Testing a 2-RDM bound against second-order perturbation theory: 4 electrons in 4 orbitals of the molecule [CH]#[Ga] with its C–Ga bond stretched to 2.20 Å

The molecule CHGa (SMILES [CH]#[Ga]), with its C–Ga bond stretched from 1.89 to 2.20 Å. It lies in the xy plane. We keep 4 electrons in 4 localized RHF/def2-SVP orbitals, and freeze the other 34. Filled in the mean field: 1 = s(Ga), 2 = πz(C–Ga). Empty: 3 = p(Ga), 4 = πz*(C–Ga).

H = Σ h_pq E_pq + ½ Σ (pq|rs)(E_pq E_rs − δ_qr E_ps), where E_pq = a_p†a_q + b_p†b_q, and a and b annihilate up and down electrons. Our bounds are for this finite model, defined by these rounded integrals, with h_pq = h_qp, (pq|rs) = (qp|rs) = (rs|pq) and all others zero. All energies are in millihartree.
h11 = −1283, h22 = −1146, h33 = −956, h44 = −955, h13 = 30, h24 = −47
(11|11) = 371, (11|22) = 226, (11|33) = 325, (11|44) = 305, (22|22) = 431, (22|33) = 216, (22|44) = 276, (33|33) = 320, (33|44) = 270, (44|44) = 300
(12|12) = 11, (13|13) = 69, (14|14) = 56, (23|23) = 4, (24|24) = 69, (34|34) = 15
(11|13) = −3, (11|24) = −37, (22|13) = −14, (22|24) = 99, (33|24) = −28, (44|13) = −2, (44|24) = −3
(12|14) = −22, (12|23) = −2, (12|34) = 1, (13|24) = −3, (14|23) = 2, (14|34) = 1, (23|34) = −6

To see why a bound on the energy E of the lowest singlet is loose, we weaken the correlation. Let F = Σ ε_p n_p, where ε is the diagonal of the Fock matrix, and replace H by F + λ(H − F). Does the bound get the energy right to second order in λ, and which conditions make it do so? The variational 2-RDM (two-electron reduced density matrix) lower bound, or bootstrap, is a semidefinite program. Its unknowns are the one- and two-body moments (expectation values), and it minimizes ⟨H⟩ under conditions that the true state meets. The moments that it finds, the minimizer, need not be those of any state. They can be taken real, and averaged over spin rotations and the changes of orbitals' signs that leave H unchanged. We start with the sum rules ⟨N⟩ = 4, ⟨E_pq N⟩ = 4⟨E_pq⟩ and ⟨S²⟩ = 0, and with ⟨O†O⟩ ≥ 0 for every O that removes two electrons (the P condition), adds two (Q) or moves one (G). At each step we try further conditions, shortlist them by their results, and from that list keep the cheapest that gains at least two thirds as much as the best, as λ → 0 when we aim at weak coupling and otherwise at λ = 1. But if we aim at weak coupling and some get the second order right, we keep the cheapest of those.

For orbital 1, say, α1 = a1†a1, β1 = b1†b1, α1′ = 1 − α1, n1 = E11, m1 = 2 − n1, S1 is its spin, and z1, s1 and d1 project on zero, single and double occupation. A configuration lists the number of electrons in each orbital. The upper bound comes from a trial state, here the lowest singlet eigenvector, at −3197.612. Its main configurations, with their weights rounded down, are 2200 94.6%, 2002 2.6%, 0220 1.2%, 2101 0.84%, 0202 0.48%, 0022 0.04%. Numbers are computed in floating point unless they are called proved. Proved bounds are rounded outwards. Unproved energies and gains can be off by 1 in their last digit, as we round them so that they add up. Working uses the printed numbers, an expectation value given without working uses the unrounded moments, and a 0 may be a small number rounded.

The ε_p = h_pp + Σ_i [2(pp|ii) − (pi|pi)], summed over filled i, are −471, −274, 53 and 82. The mean-field determinant has ⟨H⟩ = −3174.
Second-order perturbation theory lowers the energy by λ² times the sum over excitations of a squared matrix element divided by the rise in F. That is 69²/712 ≈ 6.69 for 22→44, 69²/1048 ≈ 4.54 for 11→33, 56²/1106 ≈ 2.84 for 11→44, 4(3² − (−3)·2 + 2²)/880 ≈ 0.09 for 12→34 and 0.03 for the rest, which add up to 14.19.

At λ = 1, ½ and ¼, the lowest singlet's energy less the determinant's, divided by λ², is −23.612, −17.483 and −15.625. The gaps that P, Q and G leave, divided by λ², are 1.012, 0.316 and 0.218. Their limit as λ → 0 comes from another semidefinite program, for the first- and second-order changes in the moments, and is 0.179. It isn't zero, so P, Q and G get even the second-order energy wrong.

Step 1. We aim at weak coupling, and look at λ = ¼, with the lowest eigenvector there as the trial state. We show a few of the moments, rounded, in units of 10⁻⁶. We mostly pick ones that differ a lot from the trial state's, or that a test below depends on.
moment | meaning | trial state | minimizer
d4 | πz*(C–Ga) doubly occupied | 892 | 898
m1m2 | holes in s(Ga) times holes in πz(C–Ga) | 8 | 416
m2n3 | holes in πz(C–Ga) times electrons in p(Ga) | 16 | 410
n3n4 | electrons in p(Ga) times electrons in πz*(C–Ga) | 8 | 416
S2·S4 | spin correlation of πz(C–Ga) and πz*(C–Ga) | −9 | −8
E12E43 | electrons from πz(C–Ga) to s(Ga) and from p(Ga) to πz*(C–Ga) | 18 | −259
E41E32 | electrons from s(Ga) to πz*(C–Ga) and from πz(C–Ga) to p(Ga) | −4378 | −12901
Against the trial state, the minimizer changes the terms of H that move no electrons by +0.014. Among the others, it saves most on moving two electrons from s(Ga) and πz(C–Ga) to p(Ga) and πz*(C–Ga) (−0.012), then a pair from s(Ga) to p(Ga) (−0.012), then a pair from πz(C–Ga) to πz*(C–Ga) (−0.008).
With K = n3 + n4 electrons excited, ⟨K(K − 1)⟩/⟨K⟩ would be 1 for double excitations alone. It is 1.00 in the trial state and 1.32 in the minimizer, whose excitations come in larger bunches.

To leading order, a double excitation's probability is the square of its amplitude, the moment that moves two electrons from given filled to given empty spin orbitals. So the sum of those squares, divided by half the number of excited electrons, should be at most 1 to that order. It is 0.996 in the trial state and 1.022 in the minimizer, which gets more amplitude than it pays for in excited electrons.

To find the numbered tests, we scan thousands of simple inequalities at the minimizer, and pick a few that it breaks, favouring short ones with a large estimated gain.

Erdahl's T1 condition is ⟨O†O + OO†⟩ ≥ 0 for any sum O of products of three annihilators. The three-body terms cancel.
(1) This tests the amplitude for moving a pair from s(Ga) to πz(C–Ga) with the T1 operators u = a1a2b3, v = a2b2a4 and w = a1b1a4, writing (u,v) for ⟨u†v + vu†⟩.
(u,u) = ⟨α1α2β3 + α1′α2′β3′⟩ = ⟨½ n3 + ¼ m1m2 − ¼ m1n3 − ¼ m2n3 + ⅓ S1·S2 − ⅓ S1·S3 − ⅓ S2·S3⟩ = ½(735) + ¼(416) − ¼(1459) − ¼(410) + ⅓(3) − ⅓(−3) − ⅓(−13) ≈ 10.6
(v,v) = ⟨α2β2α4 + α2′β2′α4′⟩ = ⟨½ n4 + z2 − ½ m2n4⟩ = ½(1804) + 717 − ½(2899) = 169.5
(w,w) = ⟨α1β1α4 + α1′β1′α4′⟩ = ⟨½ n4 + z1 − ½ m1n4⟩ = ½(1804) + 540 − ½(1116) = 884
(u,v) = ⟨a4†b2†b3a1⟩ = ⟨⅙ E21E43 + ⅓ E41E23⟩ = ⅙(−23) + ⅓(85) = 24.5
(u,w) = ⟨−a4†b1†b3a2⟩ = ⟨−⅙ E12E43 − ⅓ E42E13⟩ = −⅙(−259) − ⅓(−326) ≈ 152
(v,w) = ⟨a2†b2†b1a1⟩ = ⟨½ E21²⟩ = ½(808) = 404
For O = 6u + 4v − 3w, (O,O) = 36(10.6) + 16(169.5) + 9(884) + 48(24.5) − 36(152) − 24(404) ≈ −2942, which is impossible. The trial state gives 1948.

(2) The spin of πz(C–Ga) can couple to πz*(C–Ga) only while that holds one electron, and S2·S4 is −¾ in a singlet and ¼ in a triplet. So S2·S4 ≥ −¾ s4.
⟨¾ s4 + S2·S4⟩ = ¾(8) + (−8) = −2, which is impossible. The trial state gives 1.3. Mixing in 2/3.3 ≈ 61% of the trial state would repair it, so alone it can close at most that much of the gap.

T2 is like T1, but for products of a creator followed by two annihilators. T2′ extends T2 by letting each of its two squares add its own single annihilators, on any of the same orbitals, to O. Three sets in braces give the orbitals for each of O's three factors. Doublet or quartet limits O to that spin. We can ask that a few orbitals have a positive reduced density matrix, with only the electron numbers and spins that the other orbitals can complete. Its higher moments are new unknowns, shared with any other condition on those orbitals.
A condition's cost is its number of Lagrange multipliers: one for an equation or inequality, and r(r + 1)/2 for each spin block with r rows, which makes 424 for P, Q and G.
Several candidates are chosen in advance, with each factor on all the filled or all the empty orbitals. They include two blocks of T2′ that we already expect, together, to get the second order right. To search for good orbitals for another condition, we estimate the gains of many choices at the λ that we look at, solve with up to three of the most promising, and list the best at that λ. Other candidates may just take the orbitals of a numbered test. In all we solve with 17 conditions, and list 12.
condition | cost | gap/λ² at 1 | at ½ | at ¼ | as λ → 0
(2) alone | 1 | 1.012 | 0.311 | 0.213 | 0.178
quartet T1 | 10 | 1.012 | 0.316 | 0.218 | 0.179
(1) for every choice of orbitals | 24 | 0.908 | 0.214 | 0.136 | 0.109
T1 on {1,2}{3,4}{3,4} | 39 | 0.744 | 0.119 | 0.060 | 0.025
T2 on {1,2}†{3,4}{3,4} | 39 | 1.012 | 0.316 | 0.218 | 0.179
density matrix of {2,3,4} | 78 | 0.314 | 0.034 | 0.006 | 0.000
T2′ on {1,2}†{3,4}{3,4} | 139 | 0.743 | 0.131 | 0.050 | 0.003
T2′ on {3,4}†{1,2}{1,2} | 139 | 0.822 | 0.140 | 0.066 | 0.024
T2′ on {1,3}†{1}{2,4} | 146 | 0.517 | 0.093 | 0.047 | 0.036
T2′ on {1,2}†{1}{3,4} | 146 | 0.760 | 0.137 | 0.067 | 0.038
T2 on {1,2}†{1,2}{3,4} | 172 | 0.559 | 0.084 | 0.036 | 0.012
T2′ on {1,2}†{3,4}{3,4} plus T2′ on {3,4}†{1,2}{1,2} | 278 | 0.697 | 0.100 | 0.039 | 0.000
The cheapest that gets the second order right, to these digits, is the density matrix of {2,3,4}. We keep the density matrix of {2,3,4}.

Step 2. We aim at full strength, and look at λ = 1. The unit is now 10⁻⁴.
moment | meaning | trial state | minimizer
m1m2 | holes in s(Ga) times holes in πz(C–Ga) | 22 | 51
m1n3 | holes in s(Ga) times electrons in p(Ga) | 528 | 556
m1n4 | holes in s(Ga) times electrons in πz*(C–Ga) | 217 | 240
m2n3 | holes in πz(C–Ga) times electrons in p(Ga) | 23 | 54
E41² | a pair from s(Ga) to πz*(C–Ga) | −1358 | −1427
Against the trial state, the minimizer changes the terms of H that move no electrons by +0.87. Among the others, it saves most on moving a pair from s(Ga) to πz*(C–Ga) (−0.39), then a pair from πz(C–Ga) to πz*(C–Ga) (−0.31), then an electron from πz(C–Ga) to πz*(C–Ga) (−0.19).

(3) This tests the amplitude for moving two electrons from πz(C–Ga) and p(Ga) to s(Ga) and πz*(C–Ga) with the T1 operators u = b1a3a4, v = a1a2b3 and w = a2a3b3.
(u,u) = ⟨β1α3α4 + β1′α3′α4′⟩ = ⟨½ m1 − ¼ m1n3 − ¼ m1n4 + ¼ n3n4 − ⅓ S1·S3 − ⅓ S1·S4 + ⅓ S3·S4⟩ = 0
(v,v) = ⟨α1α2β3 + α1′α2′β3′⟩ = ⟨½ n3 + ¼ m1m2 − ¼ m1n3 − ¼ m2n3 + ⅓ S1·S2 − ⅓ S1·S3 − ⅓ S2·S3⟩ = 0
(w,w) = ⟨α2α3β3 + α2′α3′β3′⟩ = ⟨½ m2 + d3 − ½ m2n3⟩ = 438
(u,v) = 0
(u,w) = ⟨−a4†b1†b3a2⟩ = ⟨−⅙ E12E43 − ⅓ E42E13⟩ = 39
(v,w) = ⟨a3†a1α2′ − a3†a1β3⟩ = ⟨−½ E31n3 + ⅙ E31m2 + ⅙ E32E21⟩ = −26
For O = 11u − 7v − w, (O,O) = 121(0) + 49(0) + 438 − 154(0) − 22(39) + 14(−26) = −784, which is impossible. The trial state gives 21.9.

condition | cost | gap/λ² at 1 | at ½ | at ¼ | as λ → 0
(3) with any coefficients | 6 | 0.207 | 0.024 | 0.005 | 0.000
T1 on {1,2}{1,2}{3,4} | 39 | 0.277 | 0.028 | 0.006 | 0.000
T2′ on {1,2}†{3,4}{3,4} | 139 | 0.263 | 0.025 | 0.005 | 0.000
T2′ on {3,4}†{1,2}{1,2} | 139 | 0.248 | 0.027 | 0.006 | 0.000
doublet T1 | 210 | 0.062 | 0.009 | 0.002 | 0.000
density matrices of {1,2,3}, {1,2,4} and {1,3,4} | 234 | 0.036 | 0.012 | 0.004 | 0.000
quartet T2 | 300 | 0.062 | 0.009 | 0.002 | 0.000
We keep doublet T1.

At λ = 1 the gap is now 0.062, and the error in the second-order energy has gone from 0.179 to 0.000. Leaving out each addition in turn would lose 0.004 and 0.252 at λ = 1. For comparison, P, Q and G would leave 0.066 with all of T1 at a cost of 220, or 0.000 with all of T2′ at a cost of 2928.

For the conditions that we kept, the Lagrange multipliers write H as a constant plus terms with nonnegative expectation values (a sum-of-squares certificate, too long to print). Rounding them and the trial state, checking in exact arithmetic and rounding the result outwards proves −3197.675 ≤ E ≤ −3197.612.
Evaluating the certificate in the trial state shows where the remaining gap is, rounded so as to add up: 0.003 in P, 0.045 in Q, 0.006 in G, 0.006 in the density matrix of {2,3,4} and 0.002 in doublet T1.